Ground-state phase diagram of the hard-core lattice gas on the centred rectangular lattice

The infinite centred rectangular lattice consists of the integer points (x, y) with x + y even, with metric R² = x² + 2y². Each site has an occupation n = 0 or 1, and H = Σ V nᵢnⱼ − Σ μ nᵢ, counting each pair once, with couplings labelled by symmetry class. No two particles may form a pair of class 1, 2, 3 or 4.

class | R² | example | pairs per site
1 | 3 | (0,0) to (1,1) | 2
2 | 4 | (0,0) to (2,0) | 1
3 | 8 | (0,0) to (0,2) | 1
4 | 11 | (0,0) to (3,1) | 2
6 | 16 | (0,0) to (4,0) | 1
7 | 19 | (0,0) to (1,3) | 2

Bound the ground-state energy per site, E₀, for all real V₆, V₇ and μ.

With spatial averages θ = ⟨n⟩ and P = ⟨nᵢnⱼ⟩, the energy per site is E = −μθ + V₆P₆ + 2V₇P₇. An inequality that holds in every state of a small cluster can be averaged over all the cluster's symmetry images. That makes it a linear constraint on these moments in any configuration, periodic or not. Below, a, b, c, … are the values on a cluster's sites, in order, and brackets give the classes of their pairs.

On the pair a (0,0), b (4,0) [in class 6], L₁ = ⟨b(1−a)⟩ = θ − P₆ ≥ 0.
On the triangle a (0,0), b (2,0), c (1,3) [ab excluded; ac, bc in class 7], the integer N = a+b−c has ⟨N⟩ = θ and ⟨N²⟩ = 3θ − 4P₇, so N(N−1) ≥ 0 gives L₂ = θ − 2P₇ ≥ 0.
On a (1,−1), b (0,0), c (2,0), d (−1,1), e (1,1), f (3,1), g (0,2), k (2,2), add these lines, whose means follow the arrows:
  a − (b + c + d + e + f + g + k) → −6θ
  2df → 2P₆
  −(ag + ak) → −2P₇
  bk + cg − (ad + af) → 0, in a further class 5, with R² = 12
Over 17 allowed states the least sum is −1, so L₃ = 1 − 6θ + 2P₆ − 2P₇ ≥ 0.
On the sites of L₃, add:
  2a − (b + c + d + e + f + g + k) → −5θ
  df → P₆
  −2(ag + ak) → −4P₇
  bk + cg − (ad + af) → 0, in class 5
Over 17 allowed states the least sum is −1, so L₄ = 1 − 5θ + P₆ − 4P₇ ≥ 0.

These, with the obvious P₆ ≥ 0 and P₇ ≥ 0, enclose a polytope with 5 vertices. As E is linear, its least value at a vertex bounds E₀ from below.

vertex | k with Lₖ = 0 | θ | P₆ | P₇ | E
I | 1, 2 | 0 | 0 | 0 | 0
II | 1, 3, 4 | 1/4 | 1/4 | 0 | (V₆ − μ)/4
III | 1, 2, 4 | 1/6 | 1/6 | 1/12 | (V₆ + V₇ − μ)/6
IV | 3 | 1/6 | 0 | 0 | −μ/6
V | 2, 3, 4 | 1/7 | 0 | 1/14 | (V₇ − μ)/7

Periodic structures realize these:
I: the empty lattice.
II: particles only at (0,0), with periods (2,2), (2,−2) (4-site cell).
III: particles only where 3x − y ≡ 0 mod 12 (6-site cell).
IV: particles only where 5x − y ≡ 0 mod 12 (6-site cell).
V: particles only where x + 2y ≡ 0 mod 7 (7-site cell).

As all 5 are realized, the bound is always exact. A realized vertex is a ground state wherever no adjacent vertex (in brackets) is lower:
I: V₆ ≥ μ (II), V₆ + V₇ ≥ μ (III), μ ≤ 0 (IV), V₇ ≥ μ (V).
II: μ ≥ V₆ (I), 2V₇ + μ ≥ V₆ (III), μ ≥ 3V₆ (IV), 4V₇ + 3μ ≥ 7V₆ (V).
III: μ ≥ V₆ + V₇ (I), V₆ ≥ 2V₇ + μ (II), μ ≥ 7V₆ + V₇ (V).
IV: μ ≥ 0 (I), 3V₆ ≥ μ (II), 6V₇ + μ ≥ 0 (V).
V: μ ≥ V₇ (I), 7V₆ ≥ 4V₇ + 3μ (II), 7V₆ + V₇ ≥ μ (III), 6V₇ + μ ≤ 0 (IV).

The last table starts from the box in which each moment has its own range, and admits the Lₖ by cluster size. It counts the region's vertices and those that a structure realizes. The searches whose results were kept took 0.1 s, with candidate clusters and inequalities already listed.

inequalities | vertices | realized | relative volume
none | 8 | 1 | 1010
up to 2 sites | 6 | 1 | 504
up to 3 sites | 5 | 1 | 168
up to 8 sites | 5 | 5 | 1.00